Weighted clusters for the spin-1/2 Heisenberg model on the stacked Shastry–Sutherland lattice, J = (1, 0.5, 0.6)

Spins 1/2 sit on the infinite stacked Shastry–Sutherland lattice (identical layers directly above each other). Its 3D cell has four sites (A1 to A4), and A3(0,−1,0) is A3 shifted by (0,−1,0) cells. Each cell's 14 bonds form three symmetry classes:
class 1, J₁ = 1: A1–A3, A1–A3(0,−1,0), A1–A4, A1–A4(1,0,0), A2–A3, A2–A3(−1,0,0), A2–A4, A2–A4(0,1,0) (in a layer, making sheets)
class 2, J₂ = 0.5: A1–A2, A3–A4(1,1,0) (in a layer, making dimers)
class 3, J₃ = 0.6: A1–A1(0,0,1), A2–A2(0,0,1), A3–A3(0,0,1), A4–A4(0,0,1) (between layers, making chains)
H = Σ J Sᵢ·Sⱼ counts each bond once, with ħ = 1. Bound the ground-state energy per site, e.

Bounds are rounded outwards (lower ones down, upper ones up). Unless stated otherwise, gaps and percentages come from the printed numbers.

Let c₁, c₂, c₃ be the means of ⟨S·S⟩ over each class. Then e = 2c₁ + 0.25 c₂ + 0.6 c₃. Adding angular momenta shows 4c₁ ≥ −3/2 on a four-arm star (A1, A3, A4, A3(0,−1,0), A4(1,0,0)), 4c₁ + 2c₃ ≥ −2 on a six-arm star (A1, A3, A4, A1(0,0,1), A1(0,0,−1), A3(0,−1,0), A4(1,0,0)) and 2c₁ + c₂ ≥ −3/4 on a triangle (A1, A2, A4). Multiplying by 0.075, 0.3 and 0.25 and summing gives e ≥ −0.9000.

Any state bounds e from above. These repeat a unit along the given cell vectors, perhaps with commuting or disjoint gates on top, so that interval arithmetic can evaluate them on the infinite lattice.
optimized unit | repeated by | e ≤
eight unentangled spins | (1,0,0) (0,1,0) (0,0,2) | −0.5875 + 10⁻⁶
eight spins with 28 commuting gates exp(−iθSᶻSᶻ), one a bond, in local axes | (1,0,0) (0,1,0) (0,0,2) | −0.7184
one 16-site cluster | (1,0,0) (0,1,2) (0,1,−2) | −0.6784
one 16-site cluster joined by four 4-site gates | (1,1,0) (1,−1,0) (0,0,2) | −0.7226

For Anderson's cluster bound, spread one cell's total couplings, 8 for c₁, 1 for c₂ and 2.4 for c₃, over the matching terms in a cluster, to make an operator W. Averaged over its symmetry copies, ⟨W⟩ = 4e in the ground state, so e ≥ λ/4 for its lowest eigenvalue λ. The weights can be tuned, and other terms added with weights that cancel over equivalent places, since neither changes that average. These are six of 49 clusters tried with tuned weights, each the best trade-off of bound and simplicity in its size range, except IV, picked as a weaker contrast:
I, A1 with five of its seven neighbours: A1, A2, A3, A4, A1(0,0,1), A1(0,0,−1)
II, A1 with six of its seven neighbours and one further site: A1, A3(0,−1,0), A4(1,0,0), A2(1,−1,0), A3, A4, A1(0,0,1), A1(0,0,−1)
III, A1 with its seven neighbours and three further sites: A1, A2, A3(0,−1,0), A4(1,0,0), A2(1,−1,0), A3, A4, A1(0,0,1), A1(0,0,−1), A3(−1,0,0), A4(0,1,0)
IV, a class-2 bond with six of its ten neighbours and four further sites: A1, A2, A3, A4, A1(0,0,1), A1(0,0,−1), A2(0,0,1), A2(0,0,−1), A3(0,0,1), A3(0,0,−1), A4(0,0,1), A4(0,0,−1)
V, A1 with its seven neighbours and five further sites: A1, A2, A3(0,−1,0), A4(1,0,0), A2(1,−1,0), A3, A4, A1(0,0,1), A1(0,0,−1), A2(0,0,1), A2(0,0,−1), A3(−1,0,0), A4(0,1,0)
VI, a class-2 bond with its ten neighbours and four further sites: A1, A2, A3, A4, A1(0,0,1), A1(0,0,−1), A2(0,0,1), A2(0,0,−1), A3(−1,0,0), A3(0,−1,0), A4(1,0,0), A4(0,1,0), A3(0,0,1), A3(0,0,−1), A4(0,0,1), A4(0,0,−1)

The table has certified lower bounds on e, with the number of free weights in brackets. The gap is from a row's best bound to the best trial state's energy, relative to that energy's magnitude, 0.7226.
cluster | sites | bonds by class | equal weights | tuned weights | added pair terms | added four-site terms | gap | seconds
I | 6 | 4+1+2 | −1.0266 | −1.0000 (1) | none free | none free | 38% | <0.1
II | 8 | 6+1+2 | −0.8854 | −0.8152 (2) | −0.8145 (4) | none free | 13% | 0.2
III | 11 | 10+3+2 | −0.8942 | −0.8107 (6) | −0.8030 (11) | −0.8026 (61) | 11% | 2
IV | 12 | 12+3+8 | −0.9923 | −0.9792 (3) | −0.9792 (6) | −0.9789 (30) | 35% | 1
V | 13 | 10+5+4 | −0.8659 | −0.8001 (8) | −0.7973 (18) | not run | 10% | 1
VI | 16 | 16+5+8 | −0.8825 | −0.7985 (5) | −0.7978 (9) | not run | 10% | 9
On V, tuned weights close 46% of the gap from −0.8659 and added pair terms 2.0%. The 11 sites of III beat the 12 of IV by 0.1763.

Number the sites of V from 1 to 13. Each row's terms share its weight evenly.
for | terms | equal weight | mean in a ground state of that W | tuned weight
c₁ | 1–3, 1–4 | 1.6 | −0.337 | 2.138
c₁ | 1–6, 1–7 | 1.6 | −0.300 | 1.96
c₁ | 2–6, 2–7 | 1.6 | −0.302 | 1.817
c₁ | 2–12, 2–13 | 1.6 | −0.367 | 1.933
c₁ | 3–5, 4–5 | 1.6 | −0.490 | 0.152
c₂ | 1–2 | 0.2 | 0.103 | −0.485
c₂ | 3–4 | 0.2 | 0.250 | 0.636
c₂ | 8–10, 9–11 | 0.4 | −0.227 | 0.329
c₂ | 12–13 | 0.2 | 0.250 | 0.52
c₃ | 1–8, 1–9 | 1.2 | −0.257 | 1.238
c₃ | 2–10, 2–11 | 1.2 | −0.259 | 1.162
Equal weights let c₁ be −0.490 on 3–5 but −0.300 on the equivalent 1–6. Tuning gives these two terms the weights 0.076 and 0.98, and both means become −0.343 in a mixture of the tuned W's lowest states. For total Sᶻ = 1/2, 3/2, 5/2, 7/2, 9/2, W's lowest levels are −3.2006, −3.2003, −3.2003, −3.2003, −3.1144, and no other sector goes below the least of them. With these rounded weights, interval Cholesky factorization proves W ≥ −3.2007, so e ≥ −0.8002. The table's −0.8001 comes from a separate certificate, with the weights tuned to seven decimals.

That optimum still tells apart operators that the lattice makes equivalent. Added terms equalize the sets (a), (b) and (c) in turn, each the best of up to four tried, using five of the ten further free weights.
set | added terms | mean just before its turn | weight
(a) | S·S on 1–5 | 0.228 | −0.95
(a) | S·S on 6–7 | 0.250 | 0.95
(b) | S·S on 3–8, 3–9, 4–8, 4–9 | 0.230 | 0.182
(b) | S·S on 6–8, 6–9, 7–8, 7–9 | 0.225 | −0.182
(b) | S·S on 6–10, 6–11, 7–10, 7–11 | 0.221 | −0.479
(b) | S·S on 10–12, 10–13, 11–12, 11–13 | 0.231 | 0.479
(c) | S·S on 3–10, 3–11, 4–10, 4–11 | 0.197 | −0.146
(c) | S·S on 8–12, 8–13, 9–12, 9–13 | 0.205 | 0.146
The eleven earlier weights are now 2.194, 2.249, 1.791, 1.671, 0.095, −0.328, 0.613, 0.422, 0.293, 1.315, 1.085. With this rounding, W ≥ −3.1897, so e ≥ −0.7975, a gain of 0.0027. With unrounded weights, the three steps bring 64%, 29% and 7% of the gain. The table's −0.7973 comes from a separate certificate, with all 18 free weights tuned to seven decimals.

The best lower bound is the table's entry for V with added pair terms, whose certificate isn't printed. So −0.7973 ≤ e ≤ −0.7226, which is 0.1351 to 0.2098 below the unentangled state's −0.5875. Diagonalizing 16 sites with periods (1,1,0) (1,0,−2) (1,−1,0) gives an uncertified −0.7923.
uncertified mean | optimum of cluster V | best trial state | difference × coefficient in e
c₁ | −0.3385 | −0.3208 | 0.0354
c₂ | 0.1915 | 0.2143 | 0.0057
c₃ | −0.2803 | −0.2243 | 0.0336
The last column adds up to 0.0747, which is cluster V's gap.

Retuning cluster V, without added terms, at other values of J₃ gives these bounds, beside its uncertified means:
J₃ | e ≥ | c₁ | c₂ | c₃
0 | −0.6767 | −0.36 | 0.18 | −0.002
0.2 | −0.7082 | −0.36 | 0.19 | −0.18
0.4 | −0.7499 | −0.35 | 0.19 | −0.23
0.8 | −0.8580 | −0.33 | 0.19 | −0.31
1 | −0.9223 | −0.32 | 0.18 | −0.34
1.4 | −1.0658 | −0.29 | 0.16 | −0.38
Used as a trial state at another J₃, the original ground state has energy e + (c₃)(J₃ − 0.6), which can't be below that row's bound. Since e ≤ −0.7226, J₃ = 1.4 gives c₃ ≥ (−1.0658 + 0.7226)/0.8 ≥ −0.429 and J₃ = 0 gives c₃ ≤ (−0.6767 + 0.7226)/(−0.6) ≤ −0.076.